28 spin-polarized electrons on Haldane's sphere at 2l = 36 with V₁, V₃ and V₅ repulsion

N = 28 spin-polarized electrons share the 37 orbitals of one Landau level on a sphere, a finite shell with l = 18. That is one flux quantum above the value 2l = (5/4) N of the conjugate Laughlin ν = 4/5 state. With n_m the number of pairs of angular momentum 2l − m (m odd), and Haldane's pseudopotentials V_m as coefficients,
H = n₁ + 0.4 n₃ + 0.1 n₅.
Bound the ground-state energy E.

Bounds are rounded outwards (lower ones down, upper ones up), and the certificate's constant down. Gaps come from the printed numbers.

The 18 numbers n_m ≥ 0 sum to 378. Spread evenly over the pair states they give 59.08, the mean energy of all 1.2×10⁸ states. The occupations 1110001111111111111100000111111111110 of the L_z orbitals give E ≤ 55.94. An unrestricted determinant (0.4 s) gives E ≤ 55.02. Gaps to the best upper bound are given as shares of the 4.06 gained below that mean.

Minimizing ⟨H⟩ over mean n_m, under conditions that every state obeys, bounds E from below. The rank-k density multipole has the square G_k = 28 + 2 Σ R_k(m) n_m ≥ 0, where the 6j symbol in R_k(m) = 37(−1)^m{18 18 36−m; 18 18 k} makes it a polynomial in x = (36 − m)(37 − m)/684 − 1: R₁ = x, R₂ = (684 x² + x − 228)/455. The nine holes form h_m = n_m − (19/37) w_m ≥ 0 pairs in a channel of w_m states, so n₁ ≥ 1349/37, n₃ ≥ 1273/37, n₅ ≥ 1197/37 and so on.
The G_k with k ≤ 1 leave the bound at the trivial 0.
With G₁ and G₂ alone, the minimum 1.57 has n₅ ≈ 15.75, n₇ ≈ 268.00 and n₃₅ ≈ 94.25, where R₂ ≈ −0.195, −0.389, 0.991 and G₁ = G₂ = 0. Dually, with rounded multipliers, every V_m ≥ 0.0240 + 0.2803 R₁ + 0.2577 R₂, and Σ R_k n_m ≥ −14, so E ≥ 378·0.0240 − 14·0.5380 ≥ 1.54.
With G₁, …, G₃ alone, the minimum 34.83 has n₃ ≈ 51.74, n₅ ≈ 141.38, n₁₉ ≈ 95.52 and n₂₁ ≈ 89.36, where R₃ ≈ −0.302, −0.450, 0.409, 0.293 and G₁ = G₂ = G₃ = 0. Dually, again with rounded multipliers, every V_m ≥ 0.1415 + 0.4789 R₁ + 0.5022 R₂ + 0.3535 R₃, so E ≥ 378·0.1415 − 14·1.3346 ≥ 34.80.
With G₁, …, G₄ alone, the minimum 49.24 has n₁ ≈ 35.81, n₅ ≈ 134.33, n₁₅ ≈ 66.16, n₁₇ ≈ 105.15 and n₃₅ ≈ 36.55, where R₄ ≈ −0.065, −0.218, 0.035, −0.191, 0.971 and G₁ = G₂ = G₃ = G₄ = 0.
With G₁, …, G₅ alone, the minimum 50.71 has n₁ ≈ 45.32, n₅ ≈ 53.97, n₇ ≈ 99.00, n₁₇ ≈ 85.38, n₁₉ ≈ 64.38 and n₃₅ ≈ 29.95, where R₅ ≈ −0.295, 0.176, 0.351, −0.211, 0.027, −0.956 and G₁ = G₂ = G₃ = G₄ = G₅ = 0.
Each row gives the bound, and the multipole that its minimum violates most, both from unrounded n_m.
conditions | E ≥ | gap | worst multipole | time
G_k, k ≤ 1 | 0.00 | 1355% | G₂ = −347 | <1 ms
G_k, k ≤ 2 | 1.57 | 1317% | G₃ = −366 | <1 ms
G_k, k ≤ 3 | 34.83 | 497% | G₄ = −225 | 1 ms
G_k, k ≤ 4 | 49.24 | 142% | G₅ = −105 | 1 ms
G_k, k ≤ 5 | 50.71 | 106% | G₇ = −152 | 2 ms
G_k, k ≤ 6 | 50.71 | 106% | G₇ = −152 | 2 ms
G_k, k ≤ 8 | 51.47 | 87% | G₉ = −157 | 3 ms
G_k, k ≤ 10 | 52.56 | 61% | G₁₃ = −93 | 4 ms
G_k, k ≤ 12 | 52.57 | 60% | G₁₃ = −98 | 10 ms
G_k, k ≤ 16 | 52.67 | 58% | G₁₈ = −48 | 20 ms
G_k, k ≤ 20 | 52.74 | 56% | G₂₁ = −27 | 20 ms
G_k, k ≤ 28 | 52.82 | 54% | G₃₂ = −10 | 40 ms
G_k, k ≤ 36 | 52.83 | 54% | all ≥ 0 | 90 ms
all G_k, holes | 53.73 | 32% | all ≥ 0 | 0.2 s

A rounded certificate for the full linear program subtracts
0.13501 G₁ + 0.13013 G₂ + 0.08442 G₃ + 0.01684 G₇ + 0.00065 G₁₉ + 0.00414 G₂₀ + 0.0026 G₂₁ + 0.49875 h₁ + 0.13778 h₃ + 0.03082 h₉ + 0.02592 h₁₁ + 0.01283 h₁₃ + 0.01227 h₂₇ + 0.03144 h₂₉ + 0.05927 h₃₁ + 0.08853 h₃₃ + 0.10596 h₃₅
from H, leaving the constant 15.49549 and pair energies ≥ 0.10114. So E ≥ 378·0.10114 + 15.49549 ≥ 53.72. The best trial state's excess of 1.30 over that sits, by unrounded values, in h₃ (22%), G₃ (18%), G₂ (14%), h₉ (10%), G₇ (9%) and h₁ (9%), with the other 18% in smaller terms. The unrounded certificate, which isn't printed, proves the stronger 53.73.

For cubic O, O†O + OO† has no three-body part, so it constrains the n_m too. Its positivity for O = a†a†a† (T1: 49 blocks up to 6×6, 80 ms) leaves the bound as it is. Adding O = a†a†a (T2: 53 blocks up to 18×18, 0.2 s) gives 54.22 (gap 20%). In all, 54.22 ≤ E ≤ 55.02, with the lower bound from the run with T2, whose own certificate isn't printed.

The mean n_m for m ≤ 19 at each optimum, and the structure factor from all the unrounded n_m (uncertified):
m | x | spread evenly | linear program | + T1, T2 | best trial
1 | 0.84 | 40.30 | 36.46 | 36.46 | 36.68
3 | 0.64 | 38.03 | 34.41 | 34.41 | 36.44
5 | 0.45 | 35.76 | 35.13 | 40.00 | 37.58
7 | 0.27 | 33.49 | 47.55 | 37.64 | 36.33
9 | 0.11 | 31.22 | 28.24 | 31.45 | 32.36
11 | −0.05 | 28.95 | 26.19 | 27.70 | 28.36
13 | −0.19 | 26.68 | 24.14 | 25.11 | 25.40
15 | −0.32 | 24.41 | 24.10 | 23.35 | 23.29
17 | −0.44 | 22.14 | 20.69 | 21.58 | 21.69
19 | −0.55 | 19.86 | 18.06 | 20.75 | 20.30
G_k/28 for k = 1, …, 12, linear program: 0, 0, 0, 0.07, 1.06, 0.41, 0, 0.15, 0.17, 0.72, 0.53, 0.07.
+ T1, T2: 0.00, 0.01, 0.04, 0.14, 0.77, 0.44, 0.23, 0.20, 0.22, 0.34, 0.39, 0.38.
Best trial: 0.02, 0.05, 0.10, 0.16, 0.66, 0.34, 0.25, 0.31, 0.30, 0.34, 0.32, 0.31.

Adding ⟨H⟩ ≤ 55.02 and extremizing each quantity proves that every ground state has 36.45 ≤ ⟨n₁⟩ ≤ 37.86, 34.40 ≤ ⟨n₃⟩ ≤ 38.32, 1.28 ≤ ⟨G₅⟩ ≤ 25.51 and G₁ ≤ 4.02. As L(L + 1) = 342 G₁, its angular momentum is L ≤ 36, out of a possible 126.